Cutting a C₂₂H₁₆ dianion with four hexagons into fragments: lower bounds in the Hubbard model

The neutral parent is C₂₂H₁₆, with the SMILES C=CC1=CC=C(C=C2C=CC3=CC=CC4=CC=CC2=C43)C=C1. Its 22 carbons, numbered in that order, have one π orbital each, and the 25 bonds are 1–2–…–20, 21–22, 3–22, 6–21, 8–19, 11–20 and 15–20. The Hamiltonian is H = −t Σ hᵢⱼ + U Σ nᵢ↑nᵢ↓, where hᵢⱼ = Σσ (c†ᵢσ cⱼσ + h.c.) hops along a bond. Here t = 1 and U = 8, so energies are in units of t.

We bound E₀, the lowest energy of this finite lattice model with 24 π electrons, using interacting pieces of at most six atoms.

Bounds are rounded outwards (lower ones down, upper ones up). Gaps and percentages come from the printed numbers.

From above, the best determinant found, with Sᶻ = 1, gives 7.865 and a matrix-product state of bond dimension 300 gives E₀ ≤ 4.523, with a hopping energy of −17.6. For a lower bound, put xᵢ = nᵢ − 1 and qᵢ = xᵢ²/2. Since Σxᵢ = 2, the on-site terms equal 8Σqᵢ + 8, and any multiple μ(Σxᵢ − 2) can be subtracted. If H is cut into pieces, E₀ is at least the sum of their lowest eigenvalues, each taken over all electron numbers N and spins S (Anderson's bound).

Start with the bonds. Each term is shared equally among those of the 25 pieces that contain it. Here μ = 3.6, which leaves a constant of 15.2. Like pieces share a row.

piece | how many | N, S | energy ≥
−h₁₂ + 8q₁ + 4q₂ − 3.6x₁ − 1.8x₂ | 1 | 3, 1/2 | −0.705
−h₂₃ + 4q₂ + (8/3)q₃ − 1.8x₂ − 1.2x₃ | 13 | 2, 0 | −0.953
−h₄₅ + 4(q₄ + q₅) − 1.8(x₄ + x₅) | 7 | 2, 0 | −0.829
−h₈,₁₉ + (8/3)(q₈ + q₁₉) − 1.2(x₈ + x₁₉) | 4 | 2, 0 | −1.071

So E₀ ≥ 15.2 − 0.705 − 13×0.953 − 7×0.829 − 4×1.071 = −7.981. The pieces' ground states disagree: ⟨q₂⟩ is 0.094 in {2, 3} but 0.275 in {1, 2} (the symmetry-averaged trial state has 0.060). Moving a little of a term to the piece where it contributes the higher energy raises the sum.

The next table tunes the shares, then adds a free-electron piece that spans the whole graph (its minimum is −Σ|one-electron levels|), and then lets overlapping pieces trade terms Sᵢ·Sⱼ, xᵢxⱼ and longer hops that cancel in the sum. Each entry has its own tuned μ. A piece that lies inside a larger one is dropped. A linking piece is a bond that those rings miss, with its neighbours if that makes at most six.

pieces | how many | atoms in each | equal | tuned | free piece | trades | gap/hopping energy | seconds
bonds | 25 | 2 | −7.90 | −7.68 | −5.55 | −5.55 | 57% | 3.7
stars (an atom and its neighbours) | 21 | 3–4 | 0.15 | 1.53 | 1.53 | 1.57 | 17% | 9.4
connected triples | 35 | 3 | −1.44 | −0.35 | −0.35 | −0.15 | 27% | 13
hexagons with linking pieces | 7 | 5–6 | 2.02 | 2.84 | 2.84 | 2.94 | 9.0% | 20
connected sets of four | 56 | 4 | −0.66 | 1.94 | 1.94 | 2.09 | 14% | 110
bonds with all their neighbours | 24 | 4–6 | 0.58 | 2.48 | 2.48 | 2.70 | 10% | 83

For the hexagons with linking pieces, the three steps remove 33%, 0% and 4% of the equal shares' gap.

Here is a whole certificate on the hexagons with linking pieces, with the shares from the column “tuned” rounded. Here μ = 2.5, which leaves a constant of 13. A piece's slack is its mean in the trial state less its bound.

piece | copies | N, S | energy ≥ | slack
−(h₁₂ + h₂₃) − 0.3(h₃₄ + h₃,₂₂) + 8(q₁ + q₂) + 4.5q₃ + 1.1(q₄ + q₂₂) − 2.5(x₁ + x₂) − 1.4x₃ − 0.4(x₄ + x₂₂) | 1 | 6, 0 | −1.011 | 0.146
−0.7(h₃₄ + h₃,₂₂ + h₅₆ + h₆,₂₁) − (h₄₅ + h₂₁,₂₂) + 3.5q₃ + 6.9(q₄ + q₂₂) + 7(q₅ + q₂₁) + 3q₆ − 1.1x₃ − 2.1(x₄ + x₂₂) − 2.2(x₅ + x₂₁) − x₆ | 1 | 7, 1/2 | −1.883 | 0.155
−0.3(h₅₆ + h₆,₂₁) − 0.7h₆₇ − 0.2h₇₈ + q₅ + q₂₁ + 4q₆ + 3.7q₇ + 0.5q₈ − 0.3(x₅ + x₂₁) − 1.1(x₆ + x₇) − 0.2x₈ | 1 | 5, 1/2 | −0.618 | 0.157
−0.3h₆₇ − 0.8h₇₈ − 0.5h₈₉ − 0.7h₈,₁₉ + q₆ + 4.3q₇ + 5.3q₈ + 1.6q₉ + 1.7q₁₉ − 0.4x₆ − 1.4x₇ − 1.5x₈ − 0.5(x₉ + x₁₉) | 1 | 6, 0 | −1.032 | 0.275
−0.5(h₈₉ + h₁₁,₂₀) − 0.3(h₈,₁₉ + h₁₉,₂₀) − (h₉,₁₀ + h₁₀,₁₁) + 2.2q₈ + 6.4q₉ + 8q₁₀ + 4q₁₁ + 1.9q₁₉ + 2.3q₂₀ − 0.8(x₈ + x₂₀) − 2x₉ − 2.5x₁₀ − 1.2x₁₁ − 0.6x₁₉ | 1 | 7, 1/2 | −1.495 | 0.294
−(h₁₁,₁₂ + h₁₂,₁₃ + h₁₃,₁₄ + h₁₄,₁₅) − 0.5h₁₁,₂₀ − 0.4h₁₅,₂₀ + 4q₁₁ + 8(q₁₂ + q₁₃ + q₁₄) + 3.9q₁₅ + 2.3q₂₀ − 1.3x₁₁ − 2.5(x₁₂ + x₁₃ + x₁₄) − 1.2x₁₅ − 0.7x₂₀ | 1 | 7, 1/2 | −2.018 | 0.374
−(h₁₅,₁₆ + h₁₆,₁₇ + h₁₇,₁₈ + h₁₈,₁₉) − 0.6h₁₅,₂₀ − 0.7h₁₉,₂₀ + 4.1q₁₅ + 8(q₁₆ + q₁₇ + q₁₈) + 4.4q₁₉ + 3.4q₂₀ − 1.3x₁₅ − 2.5(x₁₆ + x₁₇ + x₁₈) − 1.4x₁₉ − x₂₀ | 1 | 6, 0 | −2.182 | 0.361

So E₀ ≥ 13 − 1.011 − 1.883 − 0.618 − 1.032 − 1.495 − 2.018 − 2.182 = 2.761. The slacks add up to 1.762, which is this certificate's gap, and 21% of that lies in the piece on {11, 12, 13, 14, 15, 20}. The best entry in the table of all the cuts gives 2.94 ≤ E₀ ≤ 4.523.